Boundary terms in a cluster bound for the t–J model on the chain at n = 5/8

Spin-½ electrons move on an infinite one-dimensional lattice, and the operators c are projected so that no site is doubly occupied. The bonds are j–(j+1). Each site has two bonds.

  H = Σ_bonds [−t T_ij + J(S_i·S_j − (1/4) n_i n_j)],

with T_ij = Σ_σ (c†_iσ c_jσ + h.c.), n_i = n_i↑ + n_i↓ and S_i the spin at i. Here t = 1 and J = 0.4. There are n = 5/8 electrons per site, and e is the ground-state energy per site.

Take 6 consecutive sites, numbered 1 to 6. Which equalities between the means of equivalent operators raise its lower bound on e most, starting from equal weights?

Bounds are rounded outwards (lower ones down, upper ones up). Gaps and percentages come from the printed numbers.

Averaging a ground state over the lattice's symmetries keeps its energy and gives equivalent terms equal means. So if a cluster operator h has the same total coefficient, for each type of term, as one cell of H − μ Σ n_i, then e − 0.625μ = ⟨h⟩, which is at least the lowest level λ of h over all sectors of particle number and Sᶻ. Each bound has its own best μ, and a cluster's means refer to a mixture of the lowest states of h with the right density. The cluster has the bonds 12 23 34 45 56. Equal weights give
  h = −0.2(T_12 + T_23 + T_34 + T_45 + T_56) + 0.08(S_1·S_2 + S_2·S_3 + S_3·S_4 + S_4·S_5 + S_5·S_6) − 0.02(n_1 n_2 + n_2 n_3 + n_3 n_4 + n_4 n_5 + n_5 n_6) − μ[(1/6)(n_1 + n_2 + n_3 + n_4 + n_5 + n_6)],
and e ≥ −0.7205 at μ ≈ 0.14. The largest sector has 90 states. Some of the means that should agree are (uncertified)
  T_12 0.698, T_23 0.607, T_34 0.530;
  S_1·S_2 −0.186, S_2·S_3 −0.162, S_3·S_4 −0.107;
  n_1 n_2 0.267, n_2 n_3 0.280, n_3 n_4 0.331;
  n_1 0.662, n_2 0.583, n_3 0.630.

Upper bounds come from trial states. Uncorrelated sites, filled at random, have energy −5/128. A Fermi sea with one fixed spin direction on each site (a net spin of 0.31 per site) gives e ≤ −0.5881. Matrix-product states of bond dimension 16, 40 and 100 give e ≤ −0.6737, −0.6750 and −0.6753. A gap is the distance from a lower bound to −0.6753, relative to the energy −5/128 + 0.6753 ≈ 0.6362 gained over the uncorrelated sites.

If operators F and G are equivalent in the lattice, a multiple of F − G may be added to h, and the best one forces ⟨F⟩ = ⟨G⟩. Below, operators are averaged over the permutations generated by (1 6)(2 5)(3 4). We write S_ij = ½ c†_i σ c_j + h.c. (σ being the Pauli matrices). For the five types of operator whose means disagree most, among simple ones on up to three orbitals, imposing just the most violated relation gives
  n_2 T_13 − n_3 T_24, with mean 0.296: e ≥ −0.7145;
  T_13 − T_24, with mean 0.261: e ≥ −0.7157;
  S_3·S_45 − S_3·S_12, with mean 0.223: e ≥ −0.7147;
  n_3 T_12 − n_2 T_34, with mean 0.194: e ≥ −0.7144;
  n_3 T_46 − n_1 T_24, with mean 0.180: e ≥ −0.7174.
Each step below makes such trials and keeps the best, reoptimizing all coefficients.
step | F | G | ⟨F⟩, ⟨G⟩ before | both after | lower bound | its rise as a share of the starting gap
1 | n_3 T_12 | n_2 T_34 | 0.546, 0.352 | 0.456 | −0.7144 | 13%
2 | S_3·S_4 | S_1·S_2 | −0.075, −0.223 | −0.155 | −0.7082 | 14%
3 | n_1 T_34 | n_2 T_45 | 0.419, 0.332 | 0.371 | −0.7053 | 6.4%
4 | n_3 T_12 | n_3 T_45 | 0.464, 0.423 | 0.445 | −0.7037 | 3.5%
5 | n_1 T_45 | n_2 T_56 | 0.420, 0.388 | 0.393 | −0.7030 | 1.5%
6 | n_2 T_14 | n_3 T_25 | 0.012, −0.030 | −0.007 | −0.7027 | 0.7%
7 | T_12 | T_34 | 0.612, 0.605 | 0.608 | −0.7023 | 0.9%
8 | n_1 T_23 | n_3 T_45 | 0.461, 0.453 | 0.454 | −0.7021 | 0.4%
9 | n_1 n_4 | n_2 n_5 | 0.387, 0.383 | 0.386 | −0.7021 | 0%

Steps 1, 3, 4, 5, 6, 8 and 9 bring in operators that h did not contain. Rounded to three decimals, the final certificate, at μ = 0.266, adds to h
  −0.064(n_3 T_12 − n_2 T_34) + 0.066(S_3·S_4 − S_1·S_2) + 0.054(n_1 T_34 − n_2 T_45) + 0.11(n_3 T_12 − n_3 T_45) + 0.019(n_1 T_45 − n_2 T_56) + 0.013(n_2 T_14 − n_3 T_25) + 0.129(T_12 − T_34) + 0.043(n_1 T_23 − n_3 T_45) + 0.029(n_1 n_4 − n_2 n_5).
With 0, 1, 2, … electrons the lowest levels are about 0.00, −0.48, −0.77, −0.868, −0.868, −0.79, −0.56. The proved minimum gives e ≥ −0.8683 + 0.266 × 0.625 ≥ −0.7021.

Optimizing the weights of H's terms imposes 8 relations and gives −0.7022. Whole families add to that:
family | more relations | lower bound | share of that gap closed
+ S_k·S_ij | 14 | −0.7019 | 1.1%
+ n_k T_ij | 14 | −0.7020 | 0.7%
+ n_k S_i·S_j | 14 | −0.7020 | 0.7%
+ n_k n_i n_j | 4 | −0.7020 | 0.7%
+ T_ij | 2 | −0.7021 | 0.4%
+ n_i n_j | 2 | −0.7021 | 0.4%
+ S_i·S_j | 2 | −0.7021 | 0.4%
+ the families on up to two orbitals together | 6 | −0.7020 | 0.7%
+ the families on up to three orbitals together | 52 | −0.7016 | 2.2%
The single families' largest mismatches at the optimized weights are S_3·S_56 −0.013 against S_2·S_45 −0.019; n_3 T_25 −0.002 against n_3 T_14 −0.014; n_1 S_2·S_3 −0.047 against n_3 S_4·S_5 −0.050; n_2 n_3 n_4 0.099 against n_1 n_2 n_3 0.096; T_25 0.074 against T_14 0.056; n_2 n_4 0.370 against n_1 n_3 0.368; S_1·S_4 0.050 against S_2·S_5 0.045.
The last row took 2 s from a warm start, and the nine chosen relations reach 97% of its gain over their starting point.

The gap 0.0263 of the best bound splits among the terms of H by the difference of their uncertified means:
term | coefficient per site | mean in the bound | in the best trial state | part of the gap
T_ij | −1 | 0.6076 | 0.5854 | 0.022
S_i·S_j | 0.4 | −0.1592 | −0.1474 | 0.005
n_i n_j | −0.1 | 0.3026 | 0.3096 | −0.001

Result: −0.7016 ≤ e ≤ −0.6753, a gap of 4.1%. The lower bound comes from adding the families on up to three orbitals together, by a separate certificate that is not shown. The best mean-field energy found, −0.5881, is too high by 0.0872 to 0.1135.